20 strictly correlated electrons in a harmonic dot

In the continuous plane, 20 electrons have the angle-averaged density ρ of oscillator orbitals of unit length. By radial nodes and angular momentum, the occupations are 1 in (0, 0), 2 in (0, 1), 1 in (1, 0), 2 in (0, 2), 2 in (1, 1), 2 in (0, 3), 1 in (2, 0), 2 in (1, 2), 2 in (0, 4), 2 in (2, 1), 2 in (1, 3) and 1 in (0, 5). Pairs at distance d repel with w = 1/√(d² + 0.25). V is the least mean repulsion of any plan, a joint distribution of the 20 positions with density ρ.

Bounds on V are rounded outwards (lower ones down, upper ones up), and percentages come from the printed numbers.

A first bound uses only ∫r²ρ = 1·1 + 2·2 + 1·3 + 2·3 + 2·4 + 2·4 + 1·5 + 2·5 + 2·5 + 2·6 + 2·6 + 1·6 = 85. As Σ_{i<j} d² = 20Σ|r_i|² − |Σr_i|², the mean d² of the 190 pairs is at most (2/19)·85 ≈ 8.95, and since w is falling and convex in d², V is at least 190 times w at that d²: V ≥ 62.6.

Upper bounds. The mean number N(r) within r is 1, 2, … at r = 0.557, 0.790, 0.979, 1.14, 1.29, 1.42, 1.54, 1.66, 1.78, 1.91, 2.03, 2.15, 2.27, 2.40, 2.52, 2.64, 2.78, 2.95, 3.18. Cut ρ into 2000 thin annuli of equal weight, deal them into 100 equally likely configurations, optimize each one's angles and rotate it at random. Placing electrons at N(r) = t, 1 + t, 2 + t, … for 0 < t < 1 gives V ≤ 82.063, the zigzag t, 2 − t, 2 + t, 4 − t, 4 + t, … gives 82.007, and annealing the deal gives 81.965 (11 s).

Lower bounds. Suppose w ≥ g = u(r) + u(r′) + Σ_{l≤L} K_l(r, r′) cos lθ at all radii and mutual angles θ, where each kernel K_l is positive semidefinite. Summed over all pairs and self-pairs, its term is a sum of squared multipole moments, which average at least those of ρ (zero for l > 0). So V ≥ 19∫ρu + ½∬ρρK₀ − ½Σ∫ρK_l(r, r). A semidefinite program finds g in 20 radial splines, and interval arithmetic checks it everywhere, lowering it slightly where needed. Gaps to the best plan are relative to its repulsion:
L | unknowns | V ≥ | gap | time | g at r = r′ = 1.9
0 | 210 | 54.953 | 33% | 5 s | 0.261
1 | 420 | 70.751 | 14% | 8 s | 0.365 + 0.155 cos θ
2 | 630 | 76.913 | 6.2% | 7 s | 0.424 + 0.242 cos θ + 0.079 cos 2θ
3 | 840 | 79.649 | 2.8% | 8 s | 0.462 + 0.299 cos θ + 0.125 cos 2θ + 0.045 cos 3θ
4 | 1050 | 80.923 | 1.3% | 14 s | 0.487 + 0.336 cos θ + 0.156 cos 2θ + 0.070 cos 3θ + 0.024 cos 4θ
6 | 1470 | 81.781 | 0.22% | 19 s | 0.514 + 0.381 cos θ + 0.193 cos 2θ + 0.100 cos 3θ + 0.050 cos 4θ + 0.022 cos 5θ + 0.008 cos 6θ
8 | 1890 | 81.917 | 0.059% | 25 s | 0.525 + 0.399 cos θ + 0.208 cos 2θ + 0.113 cos 3θ + 0.061 cos 4θ + 0.031 cos 5θ + 0.015 cos 6θ + 0.006 cos 7θ + 0.002 cos 8θ
12 | 2730 | 81.924 | 0.050% | 54 s | 0.526 + 0.401 cos θ + 0.210 cos 2θ + 0.115 cos 3θ + 0.063 cos 4θ + 0.033 cos 5θ + 0.016 cos 6θ + 0.007 cos 7θ + 0.002 cos 8θ + 0.001 cos 9θ
Terms of g under 0.0005 in size are left out.

So 81.924 ≤ V ≤ 81.965. What follows is uncertified.

The bound's derivative approximates the Kantorovich potential v = δV/δρ; a trap −v would balance the repulsion. The last three columns are averages over the best plan, for an electron at r and for the count within r:
r | N(r) | ρ | v − v(3.6) | outward force | distance to nearest neighbour | count's variance
0.25 | 0.19 | 1.0 | 5.74 | 0.34 | 1.0 | 0.2
0.43 | 0.59 | 1.0 | 5.66 | 0.59 | 1.0 | 0.2
0.92 | 2.67 | 0.94 | 5.21 | 1.2 | 1.1 | 0.4
1.3 | 5.10 | 0.91 | 4.65 | 1.7 | 1.0 | 0.6
1.5 | 6.67 | 0.86 | 4.29 | 1.9 | 1.0 | 0.4
1.8 | 9.14 | 0.72 | 3.69 | 2.1 | 1.1 | 0.8
2 | 10.76 | 0.64 | 3.26 | 2.3 | 1.1 | 0.7
2.3 | 13.21 | 0.57 | 2.56 | 2.3 | 1.2 | 0.5
2.5 | 14.87 | 0.52 | 2.10 | 2.3 | 1.2 | 0.6
2.8 | 17.12 | 0.37 | 1.44 | 2.1 | 1.4 | 0.3
3.3 | 19.34 | 0.12 | 0.478 | 1.7 | 1.6 | 0.4
3.6 | 19.80 | 0.039 | 0 | 1.5 | 1.7 | 0.2

How closely the rounded series for g follow w at r = r′ = 1.9 (rounded and not yet lowered, they can slightly exceed it):
θ | w | L = 1 | L = 2 | L = 4 | L = 12
15° | 1.420 | 0.515 | 0.726 | 1.008 | 1.213
30° | 0.906 | 0.499 | 0.673 | 0.844 | 0.895
45° | 0.650 | 0.475 | 0.595 | 0.651 | 0.650
60° | 0.509 | 0.443 | 0.506 | 0.495 | 0.509
75° | 0.423 | 0.405 | 0.418 | 0.401 | 0.423
90° | 0.366 | 0.365 | 0.345 | 0.355 | 0.365
105° | 0.327 | 0.325 | 0.293 | 0.326 | 0.326
120° | 0.300 | 0.288 | 0.264 | 0.299 | 0.300
150° | 0.270 | 0.231 | 0.254 | 0.262 | 0.270
180° | 0.261 | 0.210 | 0.261 | 0.261 | 0.260

Each program's dual is a relaxed pair distribution. In any plan 20 + 2⟨Σ_{i<j} cos lθ⟩ is a mean square, but these distributions need to keep it nonnegative only for l ≤ L:
l | L = 1 | L = 2 | L = 4 | L = 12 | plan
1 | 0.05 | 0.2 | 0.1 | 0.1 | 0.1
2 | −352 | 0.4 | 1.0 | 0.3 | 0.2
3 | 76 | −339 | 0.7 | 4 | 3
4 | 376 | 91 | 4 | 2.5 | 2.1
5 | −70 | 53 | −287 | 0.8 | 0.8
6 | −308 | 338 | 110 | 17 | 23